The C4–C5 π bond order in [CH₂CHCHCHCHOH]⁺ from density matrices under an energy cap

C₅H₇O⁺ is the planar all-trans zigzag CH₂–CH–CH–CH–CH–OH, numbered 1 to 6 in that order. Its chain bonds lie in the yz plane at ±30° to +y, with the even atoms towards +z, and all its angles are 120°, with the zigzag continued by the H on O6. It has C1–C2 = 1.36, C2–C3 = 1.43, C3–C4 = 1.39, C4–C5 = 1.39, C5–O6 = 1.29, C–H = 1.09 and O–H = 0.97 Å. Ĥ is the Coulomb Hamiltonian of 6 π electrons (38 more are frozen) in 6 orbitals: π₁² π₂² π₃² of Hartree–Fock (RHF) in cc-pVDZ, and the 3 virtual π combinations closest to the STO-3G space. Its rounded integrals define a finite-basis problem, not the continuum one. Energies are in mEh, with totals counted from E(RHF) = −268.020 Eh. The Fock levels are π₁ −802 (73% on O6), π₂ −636 (31% on C3), π₃ −521 (30% on C4), π₄ −97 (37% on C3), π₅ 86 and π₆ 203 (30% on C3). Percentages are uncertified weights of orbitals on atoms and, below, of vectors in excitations i → a of the RHF determinant (only the largest are listed).

ψ is the lowest of 175 ¹A′ states (in Cs), and A is the C4–C5 π bond order, ½(u†v + v†u) summed over spin, for their atomic p_x orbitals u and v. Operators are projected on these states. Atomic orbitals are the valence STO-3G functions, projected on the active orbitals and Löwdin-orthogonalized. Enclose ⟨A⟩ in ψ by semidefinite programs over the 372 elements of the one- and two-electron density matrices, given the electron number N, the spin S and an upper bound U on the energy. Bounds are rounded outwards. Widths are taken from the printed bounds; other table entries, intermediate steps and diagnostics use unrounded values.

The one-electron matrix of A has the rounded eigenvalues −0.5, 0 (×4), 0.5. Filling the unrounded ones from either end with 3 pairs gives A₋ = −1 ≤ A ≤ A₊ = 1. Shell by shell, RHF gives 2×0.0899 (π₁) + 2×0.0694 (π₂) + 2×0.1594 (π₃) ≈ 0.637. Every state has ⟨O†O⟩ ≥ 0 for O ~ aa (D), a†a† (Q) and a†a (G), and ⟨O†O + OO†⟩ ≥ 0 for aaa (T1) and a†aa (T2). For O ~ a†a that keep its spin and spatial symmetry, the eigenstate ψ also obeys 15 Brillouin equations ⟨[Ĥ, O]⟩ = 0 (B) and, being the lowest, stability, ⟨[O†, [Ĥ, O]]⟩ ≥ 0 (St). So ⟨A⟩ lies between the extremes of A over all density matrices that pass these tests and have ⟨Ĥ⟩ ≤ U; no gap is needed. With U = −47.78, from full CI, verified dual solutions give these intervals, whose widths are in units of 0.0393, the distance from RHF's 0.6374 to the uncertified true 0.5981:
conditions | largest block | seconds | energy ≥ | ⟨A⟩ | width
D and occupations ≤ 2 | 21 | 0.12 | −1523 | [A₋, A₊] | 51
DQ | 21 | 0.18 | −294 | [−0.27, 0.83] | 28
DQG | 36 | 0.33 | −54.8 | [0.48, 0.70] | 5.6
DQG + B | 36 | 0.33 | −54.8 | [0.544, 0.638] | 2.4
DQG + T1 + T2 | 216 | 6.4 | −47.838 | [0.587, 0.609] | 0.56
DQG + T1 + T2 + B | 216 | 8.9 | −47.838 | [0.5935, 0.6025] | 0.23

B removes 57% of the DQG width. It cannot raise the energy bound, since the relaxed set is closed under orbital rotations. T1 and T2 take the distance from that bound to U from 7.02 to 0.058, for which a square-root law predicts a width of 0.22×√(0.058/7.02) ≈ 0.020; it is 0.022. Keeping occupations between 0 and 2, DQG + B gives [0.45, 0.67] without D, [0.47, 0.67] without Q and [−0.25, 0.72] without G.

On states of this N and S, with the squares O†O sorted by O's spin, the DQG certificates read, with rounded multipliers, A − 0.48 ⪰ 0.00886(U − Ĥ) + squares, whose mean in ψ includes 32% from singlet G, 20% from singlet Q and 20% from singlet D; and 0.70 − A ⪰ 0.00698(U − Ĥ) + squares, whose mean in ψ includes 34% from singlet G, 22% from triplet G and 19% from singlet D. DQG's extreme one-electron density matrices (uncertified) differ most in:
element | of A | at the minimum | in ψ | at the maximum
π₃–π₄ | 0.168 | −0.175 | −0.059 | 0.094
π₂–π₄ | 0.143 | −0.118 | −0.020 | 0.045
π₂–π₅ | 0.094 | −0.072 | −0.009 | 0.045
π₁–π₆ | 0.08 | −0.045 | −0.009 | 0.029
The minimum has |⟨[Ĥ, O]⟩| = 76 for the rotation of π₃ into π₄, and a violated doublet T2 condition, led by a†(π₃) a(π₂) a(π₄). The maximum has |⟨[Ĥ, O]⟩| = 81 for the rotation of π₃ into π₄, and a violated doublet T2 condition, led by a†(π₃) a(π₂) a(π₄).

Looser caps give these intervals, beside the extremes over genuine states under the same cap:
cap U | all ¹A′ states (uncertified) | DQG | DQG + B | DQG + B + St
none | – | [A₋, A₊] | [−0.99, 0.99] | [−0.11, 0.91]
0 (RHF) | [0.25, 0.85] | [0.22, 0.86] | [0.38, 0.72] | [0.38, 0.72]
−45.9 (CISD) | [0.54, 0.65] | [0.46, 0.72] | [0.53, 0.65] | [0.53, 0.65]
−47.78 (full CI) | [0.5946, 0.6016] | [0.48, 0.70] | [0.544, 0.638] | [0.544, 0.638]

Under the RHF cap, DQG + B gives a narrower interval than perfect knowledge of which density matrices belong to states would. With no cap, B and St leave 51% of DQG's interval, and B alone 99%. The RHF value, 0.63744, is first excluded by DQG + T1 + T2, and DQG + T1 + T2 + B proves that correlation in this space lowers ⟨A⟩ by 0.0349 to 0.0440.